The best order of 9 unequal parallel dipoles in a quartic well

9 classical particles move on the x axis: 4 of kind A (moment q = 1, trap energy 0.25x⁴), 3 of kind B (moment q = 2, trap energy 0.5x⁴) and 2 of kind C (moment q = 3, trap energy 0.75x⁴). A pair at distance r adds qq′/r³. Find the order in the ground state, and enclose its energy E₀.

Bounds, including the cost of other orders, are rounded outwards (lower ones down, upper ones up), and the closest rival's energy down and its slack up. Percentages come from the printed bounds.

In a fixed order each pair energy is convex in x′ − x, so it lies above its tangent at trial positions, a constant force 3qq′/r⁴. The particles then decouple. With G the net force on one from the others, minimizing qx⁴/4 − Gx gives E ≥ E_trial − Σ [qx⁴/4 − Gx + ¾(G⁴/q)^(1/3)] for that whole order. Take AABCBCBAA at −2.91, −2.3, −1.64, −0.82, 0, 0.82, 1.64, 2.3, 2.91. For each later particle, a row gives the distance, the pair energy and the force on that particle.
A₁ | 0.61, 4.406, 21.6672 | 1.27, 0.976, 2.3064 | 2.09, 0.329, 0.4717 | 2.91, 0.081, 0.0837 | 3.73, 0.058, 0.0465 | 4.55, 0.021, 0.014 | 5.21, 0.007, 0.0041 | 5.82, 0.005, 0.0026
A₂ | 0.66, 6.957, 31.621 | 1.48, 0.925, 1.8758 | 2.3, 0.164, 0.2144 | 3.12, 0.099, 0.095 | 3.94, 0.033, 0.0249 | 4.6, 0.01, 0.0067 | 5.21, 0.007, 0.0041
B₃ | 0.82, 10.882, 39.8123 | 1.64, 0.907, 1.6588 | 2.46, 0.403, 0.4915 | 3.28, 0.113, 0.1037 | 3.94, 0.033, 0.0249 | 4.55, 0.021, 0.014
C₄ | 0.82, 10.882, 39.8123 | 1.64, 2.04, 3.7324 | 2.46, 0.403, 0.4915 | 3.12, 0.099, 0.095 | 3.73, 0.058, 0.0465
B₅ | 0.82, 10.882, 39.8123 | 1.64, 0.907, 1.6588 | 2.3, 0.164, 0.2144 | 2.91, 0.081, 0.0837
C₆ | 0.82, 10.882, 39.8123 | 1.48, 0.925, 1.8758 | 2.09, 0.329, 0.4717
B₇ | 0.66, 6.957, 31.621 | 1.27, 0.976, 2.3064
A₈ | 0.61, 4.406, 21.6672
particle | G | qx³ | slack
A₁ | −24.5962 | −24.6422 | 4.16×10⁻⁵
A₂ | −12.1747 | −12.167 | 1.87×10⁻⁶
B₃ | −8.1778 | −8.8219 | 0.0131
C₄ | −2.0179 | −1.6541 | 0.0104
B₅ | 0 | 0 | 0
C₆ | 2.0179 | 1.6541 | 0.0104
B₇ | 8.1778 | 8.8219 | 0.0131
A₈ | 12.1747 | 12.167 | 1.87×10⁻⁶
A₉ | 24.5962 | 24.6422 | 4.16×10⁻⁵
The rows' pair energies sum to 5.883 + 8.195 + 12.359 + 13.482 + 12.034 + 12.136 + 7.933 + 4.406, and the trap adds 57.759. The minimum for AABCBCBAA is therefore in [134.139, 134.188].

trial for AABCBCBAA | lower | upper | gap/E₀
equal spacing 0.7 from −2.8, matched to the equilibrium | 46 | 146 | 75%
equilibrium rounded to 0.1 | 122 | 135 | 9.7%
equilibrium rounded to 0.01 | 134.139 | 134.188 | 0.037%
equilibrium rounded to 0.001 | 134.1772 | 134.1854 | 0.0061%

The closest rival, AABCBBCAA, taken at −2.914, −2.305, −1.646, −0.831, −0.016, 0.727, 1.542, 2.274, 2.889, has the unbalanced forces −0.014, −0.005, −0.037, 0.056, 0.069, 0.025, −0.138, 0.016, 0.019, so it can't go below its energy less its slack, 134.367 − 0.019 = 134.348. Certifying all 636 orders (up to reflection) at their equilibria, in interval arithmetic, took 1.7 s. The table has the lowest 14 and the highest two.
rank | order | spacings | E, at least
1 | AABCBCBAA | 0.61, 0.66, 0.82, 0.82, 0.82, 0.82, 0.66, 0.61 | 134.1851
2 | AABCBBCAA | 0.61, 0.66, 0.82, 0.82, 0.74, 0.81, 0.73, 0.62 | 134.367
3 | AABBCCBAA | 0.61, 0.66, 0.74, 0.82, 0.90, 0.82, 0.66, 0.61 | 134.464
4 | AABBCBCAA | 0.61, 0.66, 0.74, 0.81, 0.82, 0.82, 0.73, 0.62 | 134.464
5 | AACBBBCAA | 0.61, 0.73, 0.81, 0.74, 0.74, 0.81, 0.73, 0.61 | 134.587
6 | AABBBCCAA | 0.61, 0.66, 0.74, 0.74, 0.82, 0.90, 0.73, 0.62 | 134.627
7 | AABCACBBA | 0.61, 0.66, 0.81, 0.70, 0.70, 0.81, 0.75, 0.73 | 135.31
8 | AABCBCABA | 0.61, 0.66, 0.81, 0.82, 0.81, 0.70, 0.64, 0.72 | 135.37
9 | AAACBCBBA | 0.60, 0.56, 0.70, 0.81, 0.82, 0.81, 0.76, 0.73 | 135.43
10 | AABBCACBA | 0.61, 0.66, 0.74, 0.81, 0.70, 0.70, 0.83, 0.73 | 135.55
11 | AAACBBCBA | 0.60, 0.55, 0.70, 0.81, 0.74, 0.81, 0.83, 0.73 | 135.55
12 | AACBBCABA | 0.61, 0.73, 0.81, 0.74, 0.81, 0.70, 0.64, 0.72 | 135.58
13 | AACACBBBA | 0.61, 0.73, 0.70, 0.70, 0.81, 0.74, 0.75, 0.73 | 135.62
14 | AABBCCABA | 0.61, 0.66, 0.74, 0.81, 0.89, 0.70, 0.64, 0.72 | 135.63
635 | CBAAABABC | 0.80, 0.60, 0.50, 0.50, 0.59, 0.60, 0.60, 0.80 | 157.98
636 | CBAAAABBC | 0.80, 0.60, 0.50, 0.50, 0.50, 0.59, 0.70, 0.81 | 158.65
The first equilibrium's energy is at most 134.1852. So 134.1851 ≤ E₀ ≤ 134.1852, and the ground state is AABCBCBAA. Any inequivalent order costs at least 0.18 more, about 0.13% of E₀.